Exactly solvable pieces for the SU(3) Heisenberg model on a bond-depleted face-centred cubic lattice, J = (1/3, 2/3, 1)

SU(3) spins, each with three colours, sit on an infinite face-centred cubic lattice with 1/12 of its bonds removed. Its 3D cell has four sites (A1 to A4), and A2(1,0,0) is A2 shifted by (1,0,0) cells. Each cell's 22 bonds form three symmetry classes:
class 1, J₁ = 1/3: A1–A2, A1–A2(1,0,0), A1–A2(0,−1,0), A1–A2(1,−1,0), A1–A3, A1–A3(1,0,0), A1–A3(0,0,−1), A1–A3(1,0,−1), A2–A4, A2–A4(−1,0,0), A2–A4(0,0,−1), A2–A4(−1,0,−1), A3–A4, A3–A4(−1,0,0), A3–A4(0,−1,0), A3–A4(−1,−1,0) (making a connected net)
class 2, J₂ = 2/3: A1–A4, A1–A4(0,−1,−1), A2–A3, A2–A3(0,1,−1) (making chains)
class 3, J₃ = 1: A1–A4(0,0,−1), A2–A3(0,1,0) (making dimers)
H = Σ J Pᵢⱼ counts each bond once, and Pᵢⱼ swaps two sites' colours. Bound the ground-state energy per site, e.

Decimal bounds are rounded outwards (lower ones down, upper ones up). Gaps and percentages come from the printed numbers.

Let pₖ be the mean of ⟨P⟩ over class k. The classes have 4, 1 and 1/2 bonds per site, so e = (4/3)p₁ + (2/3)p₂ + (1/2)p₃. An operator inequality on a small piece, averaged over its symmetry copies, constrains p₁, p₂ and p₃ in any state. Minimizing e under such constraints gives a lower bound. A piece's sites are numbered as listed. The sum C of all swaps within a set equals Σ (column − row) over the boxes of its Young diagram, which has at most three rows, and subsets' diagrams combine by the Littlewood–Richardson rule. Diagrams are given by row lengths, in the order of the C terms.

Single bonds allow −1 ≤ p₁, p₂, p₃ ≤ 1, so e ≥ −5/2, with the optimum p = (−1, −1, −1).

Stars.
(a) On the four-arm star {A1, A2, A4, A4(0,0,−1), A4(0,−1,−1)}, P₁₂+P₁₃+P₁₄+P₁₅ = C(1…5) − C(2…5) has minimum −2, at [2,2,1] [2,2] (C = −2, 0) and [3,1,1] [3,1] (C = 0, 2), and next −1, at [4,1] [4] (C = 5, 6). Its bonds 1–2 (class 1), 1–3, 1–5 (class 2) and 1–4 (class 3) give p₁ + 2p₂ + p₃ ≥ −2, which the last optimum's −4 violates.
(b) On the eleven-arm star {A1, A2, A3, A4, A2(1,0,0), A2(0,−1,0), A3(1,0,0), A3(0,0,−1), A4(0,0,−1), A2(1,−1,0), A3(1,0,−1), A4(0,−1,−1)}, P₁₂+P₁₃+P₁₄+P₁₅+P₁₆+P₁₇+P₁₈+P₁₉+P₁,₁₀+P₁,₁₁+P₁,₁₂ = C(1…12) − C(2…12) has minimum −2, at [6,5,1] [6,5] (C = 18, 20), [7,4,1] [7,4] (C = 21, 23), [8,3,1] [8,3] (C = 26, 28) and others, and next −1. Its eight class-1, two class-2 and one class-3 bonds give 8p₁ + 2p₂ + p₃ ≥ −2, which the last optimum's −11 violates.
By p₃ ≥ −1, (a) and (b), e = (1/6)p₃ + (4/21)(p₁ + 2p₂ + p₃) + (1/7)(8p₁ + 2p₂ + p₃) ≥ −1/6 − 8/21 − 2/7 = −5/6, now at p = (0, −1/2, −1).

Simplices.
(c) On the tetrahedron {A1, A2, A3, A4}, P₁₂+P₁₃+P₁₄+P₂₃+P₂₄+P₃₄ = C(1…4) has minimum −2, at [2,1,1], and next 0, at [2,2]. Its bonds 1–2, 1–3, 2–4, 3–4 (class 1) and 1–4, 2–3 (class 2) give 4p₁ + 2p₂ ≥ −2, which the last optimum's −1 satisfies.
They gain nothing, as p = (0, −1/2, −1) still satisfies both inequalities kept for these pieces. The other is 2p₁ + p₃ ≥ −3, from equal weights on the triangle {A1, A2, A4(0,0,−1)}.

Complete multipartite pieces.
(d) On the square {A1, A2, A3, A4} (opposite corners first), P₁₃+P₁₄+P₂₃+P₂₄ = C(1…4) − C(3,4) − C(1,2) has minimum −2, at [2,1,1] [2] [1,1] (C = −2, 1, −1) and [2,2] [2] [2] (C = 0, 1, 1), up to swapping like groups of sites, and next 0, for example at [2,1,1] [1,1] [1,1] (C = −2, −1, −1). Its bonds 1–3, 2–4 (class 1) and 1–4, 2–3 (class 2) give 2p₁ + 2p₂ ≥ −2, which the last optimum's −1 satisfies.
They gain nothing, as p = (0, −1/2, −1) still satisfies all 7 inequalities kept for these pieces. The others aren't listed here.

Pieces with weighted inner bonds gain nothing, as p = (0, −1/2, −1) still satisfies all 116 inequalities kept for these pieces, which aren't listed here.

Trial states give upper bounds.
A group of n sites, antisymmetrized in n colours, has P = −1 inside. Between groups of n and m sites with s colours in common, ⟨P⟩ = s/(nm).
Colour {A1, A4(0,0,−1)} with 1,2, {A2, A3(0,1,0)} with 1,2, {A3, A2(0,−1,0)} with 2,3 and {A4, A1(0,0,1)} with 1,3, and repeat by (1,0,0), (0,1,1) and (0,1,−1). Then p₁ = (24 × 1/4 + 8 × 1/2)/32 = 5/16, p₂ = 1/4 and p₃ = −1, so e ≤ 1/12 < 0.0834.
Random colours have e = 5/6, and the trial state gains 3/4 on that.

Each row keeps the pieces above it, except in the last column. Gaps run from the exact fractions above to the 1/12 of the trial state, relative to that gain.
pieces added | inequalities kept for these pieces (the strongest for each left side) | e ≥ | gap | e ≥ from these and single bonds
single bonds | 6 | −2.5000 | 344% | −2.5000
stars | 17 | −0.8334 | 122% | −0.8334
simplices | 2 | −0.8334 | 122% | −1.1667
complete multipartite pieces | 7 | −0.8334 | 122% | −1.2143
pieces with weighted inner bonds | 116 | −0.8334 | 122% | −1.0223
The last column also rests on:
  2p₁ + p₂ + p₃ ≥ −2, from equal weights on the square {A1, A2, A3, A4(0,0,−1)} (opposite corners first)
  8p₁ + p₂ ≥ −3, from equal weights on the complete multipartite graph of 1 + 1 + 4 sites {A1, A4, A2, A3, A2(1,0,0), A3(1,0,0)}
  5p₁ + 2p₂ + p₃ ≥ −3, from weights 1 (1–2, 1–3, 1–4, 1–5, 2–3, 2–4, 2–5, 4–5) on the 5-site piece {A1, A3, A2(0,−1,0), A2, A4}
  4p₁ + p₂ + 3p₃ ≥ −4, from weights 2 (3–4, 3–5) and 1 (1–2, 1–3, 1–4, 1–5) on the 5-site piece {A1, A4(0,0,−1), A3, A4, A2(0,−1,0)}
  7p₁ + 4p₂ + 2p₃ ≥ −5, from weights 2 (1–3, 1–4, 1–5, 2–3, 2–4, 2–5) and 1 (1–2) on the 5-site piece {A1, A2, A3, A4, A4(0,0,−1)}
  for simplices, e = (1/2)p₃ + (1/3)(4p₁ + 2p₂) ≥ −1/2 − 2/3 = −7/6
  for complete multipartite pieces, e = (1/14)(2p₁ + 2p₂) + (1/2)(2p₁ + p₂ + p₃) + (1/42)(8p₁ + p₂) ≥ −1/7 − 1 − 1/14 = −17/14
  for pieces with weighted inner bonds, e = (1/90)(5p₁ + 2p₂ + p₃) + (1/15)(4p₁ + p₂ + 3p₃) + (13/90)(7p₁ + 4p₂ + 2p₃) ≥ −1/30 − 4/15 − 13/18 = −46/45
Of the inequalities kept in all rows together, 132 aren't printed above, as no bound in the table needs them.

So −0.8334 ≤ e ≤ 0.0834. The trial state leaves slack 0 in p₃ ≥ −1, 29/16 in (a) and 4 in (b). Multiplied by 1/6, 4/21 and 1/7, that is 0%, 38% and 62% of the gap of 11/12. With e ≤ 1/12, single bonds and the lettered inequalities force −0.532 ≤ p₁ ≤ 0.917.

With unweighted pieces alone, the bound depends on the number of colours as follows:
colours | inequalities that decide | e ≥
2 | 2p₂ + p₃ ≥ −1 (three-arm star); 2p₁ + p₃ ≥ 0 (triangle); 2p₁ + p₂ ≥ 0 (triangle) | −1/6
3 | p₃ ≥ −1 (bond); p₁ + 2p₂ + p₃ ≥ −2 (four-arm star); 8p₁ + 2p₂ + p₃ ≥ −2 (eleven-arm star) | −5/6
4 | p₃ ≥ −1 (bond); p₁ + 2p₂ + p₃ ≥ −3 (four-arm star); 8p₁ + 2p₂ + p₃ ≥ −3 (eleven-arm star) | −7/6
5 | p₂ ≥ −1 (bond); p₃ ≥ −1 (bond); 8p₁ + 2p₂ + p₃ ≥ −4 (eleven-arm star) | −4/3
6 | p₂ ≥ −1 (bond); p₃ ≥ −1 (bond); 8p₁ + 2p₂ + p₃ ≥ −5 (eleven-arm star) | −3/2
8 | p₂ ≥ −1 (bond); p₃ ≥ −1 (bond); 8p₁ + 2p₂ + p₃ ≥ −7 (eleven-arm star) | −11/6